Two-electron density-matrix bounds for quartet CoCl₂, (9e, 7o)

The model geometry, chosen for the quartet, is linear, with these bond lengths in Å: each Co–Cl 2.09. H is the Coulomb Hamiltonian of 9 electrons in the 7 natural orbitals of a ⁴Ag CASSCF/cc-pVDZ solution, with 26 inner orbitals (9 ag, 1 b₂g, 1 b₃g, 7 b₁u, 4 b₂u, 4 b₃u) kept full. This finite model is defined by its integrals in double precision, and its lower bounds say nothing about the continuum.

Orbitals (D2h labels; main atomic weights; outer means beyond the valence shells):
1 (b₂g), 2 (b₃g): π(Co–Cl); Cl 3p 95%
3 (ag): Co 3dσ
4 (b₂g), 5 (b₃g): Co 3dπ
6 (b₁g): Co 3dδ
7 (ag): partly outer Co dσ

The determinant Φ with occupations |2221110⟩ and unpaired spins up lies at −2300.5654 hartree. E is H's lowest quartet eigenvalue, in millihartree (mEh) from there, and −E will be called the correlation energy. How closely does each positivity condition bound E, and what does it forbid?

Energy bounds are rounded outwards (lower ones down, upper ones up). The gaps and percentages that follow come from the printed numbers, and are rounded down where marked ≥.

⟨H⟩ is linear in the one- and two-electron density matrices (the moments), so its minimum under conditions that every state obeys is a lower bound, here certified in interval arithmetic. The minimizing moments are called the optimum. With annihilators a, occupations n = a†a and their total N, ⟨B†B⟩ ≥ 0 for any linear combination B of monomials aa (D), a†a† (Q) or a†a (G). For aaa (T1) or a†aa (T2), the three-electron terms cancel in ⟨B†B + BB†⟩ ≥ 0. With S_z = S = 3/2, the sum rules are ⟨X(N↑ − 6)⟩ = ⟨X(N↓ − 3)⟩ = ⟨XS₊⟩ = 0 for X = 1 or a†a. They fix 15 ↑↑, 18 ↑↓ and 3 ↓↓ electron pairs, and 0, 4 and 6 hole pairs. The 483 distinct moments fill blocks of these sizes.
operators | Ag | B₁g | B₂g | B₃g
D, Q, ΔS_z = 0 | 13 | 12 | 12 | 12
D, Q, ΔS_z = ±1 | 3 | 6 | 6 | 6
G, ΔS_z = 0 | 26 | 24 | 24 | 24
G, ΔS_z = ±1 | 13 | 12 | 12 | 12
T1, ΔS_z = ±1/2 | 36 | 39 | 36 | 36
T1, ΔS_z = ±3/2 | 8 | 11 | 8 | 8
T2, ΔS_z = ±1/2 | 122 | 124 | 122 | 122
T2, ΔS_z = ±3/2 | 36 | 39 | 36 | 36

H couples Φ by V = 162 mEh to a function with occupations |2201112⟩ that lies Δ = 2360 above it, so those two alone reach about Δ/2 − √(V² + Δ²/4) = −11. Full CI (56 ⁴Ag functions) gives a state Ψ with the leading weights |2221110⟩ 0.992, |2201112⟩ 0.0045, |2211111⟩ 0.0012, |1212111⟩ 0.00090, |2111211⟩ 0.00090 and occupations 1.999, 1.999, 1.988, 1.001, 1.001, 1.000, 0.012. Ψ proves E ≤ −15.4249 and is numerically exact, so a lower bound's gap to that is its own slack. Among cheaper upper bounds, CISD (31 functions) gives −15.359 and CISDT (53 functions) gives −15.4213, with excitations counted by orbital occupations.

In the ladder, Pauli caps each spin orbital at one electron. An eigenvalue is the least value of a condition's mean square over B with coefficients of norm 1, and the last column has those below −10⁻⁵ of the next two conditions, at each optimum.
conditions | E ≥ | gap | gap over −E | seconds | eigenvalues
D | −6833 | 6817.5751 | 44199% | 0.1 | Q −3.5, G −12
D+Pauli | −4503 | 4487.5751 | 29093% | 0.1 | Q −1.0, G −5.7
DQ | −63.1 | 47.6751 | 309% | 0.2 | G −0.23, T1 −0.10
DG | −16.121 | 0.6961 | 4.5% | 0.3 | Q −0.0012, T1 −0.0010
DQG | −15.6120 | 0.1871 | 1.2% | 0.4 | T1 −0.00046, T2 −0.00092
DQG+T1 | −15.5101 | 0.0852 | 0.55% | 0.9 | T2 −0.00010
DQG+T2 | −15.4288 | 0.0039 | 0.025% | 3.1 | –
DQG+T1+T2 | −15.4286 | 0.0037 | 0.024% | 3.1 | –

D alone lets orbital 3 [Co 3dσ] hold 3.83 electrons, and Pauli closes 34% of the D gap.

The D+Pauli optimum violates Q, for example on orbitals 1 [π(Co–Cl)] and 4 [Co 3dπ]. For B = a†₁↑a†₄↑, B†B = (1−n₁↑)(1−n₄↑) = 1 − n₁↑ − n₄↑ + n₁↑n₄↑ has the rounded mean 0.000 in Ψ, but −1.000 in that optimum. In all, Q closes 99% of the D+Pauli gap. Imposing this inequality alone gains next to nothing. All of Q on these 2 orbitals gives E ≥ −4089, or 9.3% of the gain from Q.

The DQ optimum violates G, for example on orbitals 2 [π(Co–Cl)], 3 [Co 3dσ], 5 [Co 3dπ] and 7 [partly outer Co dσ]. Take B₁ = a†₇↓a₃↓, B₂ = a†₅↓a₂↓ and B₃ = a†₃↑a₇↑.
rounded mean of | Ψ | DQ
B₁†B₁ = n₃↓(1−n₇↓) = n₃↓ − n₃↓n₇↓ | 0.994 | 0.952
B₂†B₂ = n₂↓(1−n₅↓) = n₂↓ − n₂↓n₅↓ | 0.999 | 0.918
B₃†B₃ = (1−n₃↑)n₇↑ = n₇↑ − n₃↑n₇↑ | 0.006 | 0.037
B₁†B₂ = a†₃↓a₇↓a†₅↓a₂↓ = −a†₃↓a†₅↓a₇↓a₂↓ | 0.002 | −0.003
B₁†B₃ = a†₃↓a₇↓a†₃↑a₇↑ = a†₃↑a†₃↓a₇↓a₇↑ | −0.067 | −0.197
B₂†B₃ = a†₂↓a₅↓a†₃↑a₇↑ = a†₂↓a†₃↑a₇↑a₅↓ | −0.021 | −0.202
For B = B₁ + B₂ + 4B₃, the last column gives ⟨B†B⟩ = 0.952 + 0.918 + 16×0.037 − 2×0.003 − 8×0.197 − 8×0.202 = −0.736, against 1.389 in Ψ. In all, G closes 99.6% of the DQ gap. Imposing this 3×3 block alone gives E ≥ −50.3, or 27% of the gain from G. All of G on these 4 orbitals gives E ≥ −34.43, or 60% of that gain.

The DG optimum violates Q, for example on orbitals 1, 2 [π(Co–Cl)]. For B = a†₁↓a†₂↓, B†B = (1−n₁↓)(1−n₂↓) = 1 − n₁↓ − n₂↓ + n₁↓n₂↓ has the mean 0.0002 in Ψ, but −0.0008 in that optimum. In all, Q closes 73% of the DG gap. Imposing this inequality alone gives E ≥ −16.003, or 23% of the gain from Q. All of Q on these 2 orbitals gives E ≥ −15.988, or 26% of that gain.

The DQG optimum violates T1, for example on orbitals 2 [π(Co–Cl)], 3 [Co 3dσ] and 7 [partly outer Co dσ]. Take B₁ = a₃↓a₃↑a₂↓ and B₂ = a₇↓a₇↑a₂↓ (braces are anticommutators).
rounded mean of | Ψ | DQG
{B₁†, B₁} = n₂↓n₃↑n₃↓ + (1−n₂↓)(1−n₃↑)(1−n₃↓) = 1 − n₂↓ − n₃↑ − n₃↓ + n₂↓n₃↑ + n₂↓n₃↓ + n₃↑n₃↓ | 0.99218 | 0.99230
{B₂†, B₂} = n₂↓n₇↑n₇↓ + (1−n₂↓)(1−n₇↑)(1−n₇↓) | 0.00471 | 0.00449
{B₁†, B₂} = [n₂↓ + (1−n₂↓)]a†₃↑a†₃↓a₇↓a₇↑ = a†₃↑a†₃↓a₇↓a₇↑ | −0.06695 | −0.06796
In the last column the cross term's size exceeds the Cauchy–Schwarz limit √(0.99230×0.00449) = 0.06675. For B = B₁ + 14B₂, ⟨B†B + BB†⟩ = 0.99230 + 196×0.00449 − 28×0.06796 = −0.03054, against 0.04074 in Ψ. In all, T1 closes 54% of the DQG gap. Imposing this 2×2 block alone gives E ≥ −15.6113, or 0.7% of the gain from T1. All of T1 on these 3 orbitals gives E ≥ −15.6089, or 3.0% of that gain.

The DQG optimum violates T2, for example on orbitals 2 [π(Co–Cl)], 3 [Co 3dσ] and 7 [partly outer Co dσ]. Take B₁ = a†₂↓a₇↓a₇↑ and B₂ = a†₂↓a₃↓a₃↑.
rounded mean of | Ψ | DQG
{B₁†, B₁} = (1−n₂↓)n₇↑n₇↓ + n₂↓(1−n₇↑)(1−n₇↓) = n₂↓ − n₂↓n₇↑ − n₂↓n₇↓ + n₇↑n₇↓ | 0.99224 | 0.99239
{B₂†, B₂} = (1−n₂↓)n₃↑n₃↓ + n₂↓(1−n₃↑)(1−n₃↓) | 0.00465 | 0.00446
{B₁†, B₂} = [(1−n₂↓) + n₂↓]a†₇↑a†₇↓a₃↓a₃↑ = a†₇↑a†₇↓a₃↓a₃↑ | −0.06695 | −0.06796
In the last column the cross term's size exceeds the Cauchy–Schwarz limit √(0.99239×0.00446) = 0.06653. For B = B₁ + 13B₂, ⟨B†B + BB†⟩ = 0.99239 + 169×0.00446 − 26×0.06796 = −0.02083, against 0.03739 in Ψ. In all, T2 closes 98% of the DQG gap. Imposing this 2×2 block alone gives E ≥ −15.6104, or 0.9% of the gain from T2. All of T2 on these 3 orbitals gives E ≥ −15.6074, or 2.5% of that gain.

T2 closes 96% of the DQG+T1 gap. Its eigenvalue −0.00010 at that optimum belongs to B = 0.68 n₇↓a₃↓ + 0.46 a†₇↑a₇↓a₃↑ + 0.28 n₇↑a₃↓ − 0.26 n₃↑a₃↓ + 0.17 n₄↓a₇↓ + …

The optima's moments, here and above, are uncertified. In this selection, n with no arrow counts both spins, and S is an orbital's spin.
rounded mean of | Ψ | DQG+T1+T2 | DQG+T1 | DQG | DQ
n₁, n₂ | 1.999 | 1.999 | 1.999 | 1.998 | 1.915
n₃ | 1.988 | 1.988 | 1.988 | 1.987 | 1.914
n₄, n₅ | 1.001 | 1.001 | 1.001 | 1.002 | 1.075
n₆ | 1.000 | 1.000 | 1.000 | 1.000 | 1.021
n₇ | 0.012 | 0.012 | 0.012 | 0.012 | 0.086
a†₇↑a†₇↓a₃↓a₃↑ | −0.067 | −0.067 | −0.067 | −0.068 | −0.197
S₄·S₆ | 0.250 | 0.250 | 0.250 | 0.250 | 0.225
S₄·S₅ | 0.249 | 0.249 | 0.249 | 0.249 | 0.215

So −15.4286 ≤ E ≤ −15.4249. CISD provably holds at least 15.359/15.6120 ≥ 98.3% of the correlation energy by DQG, and 15.359/15.4286 ≥ 99.5% by DQG+T1+T2.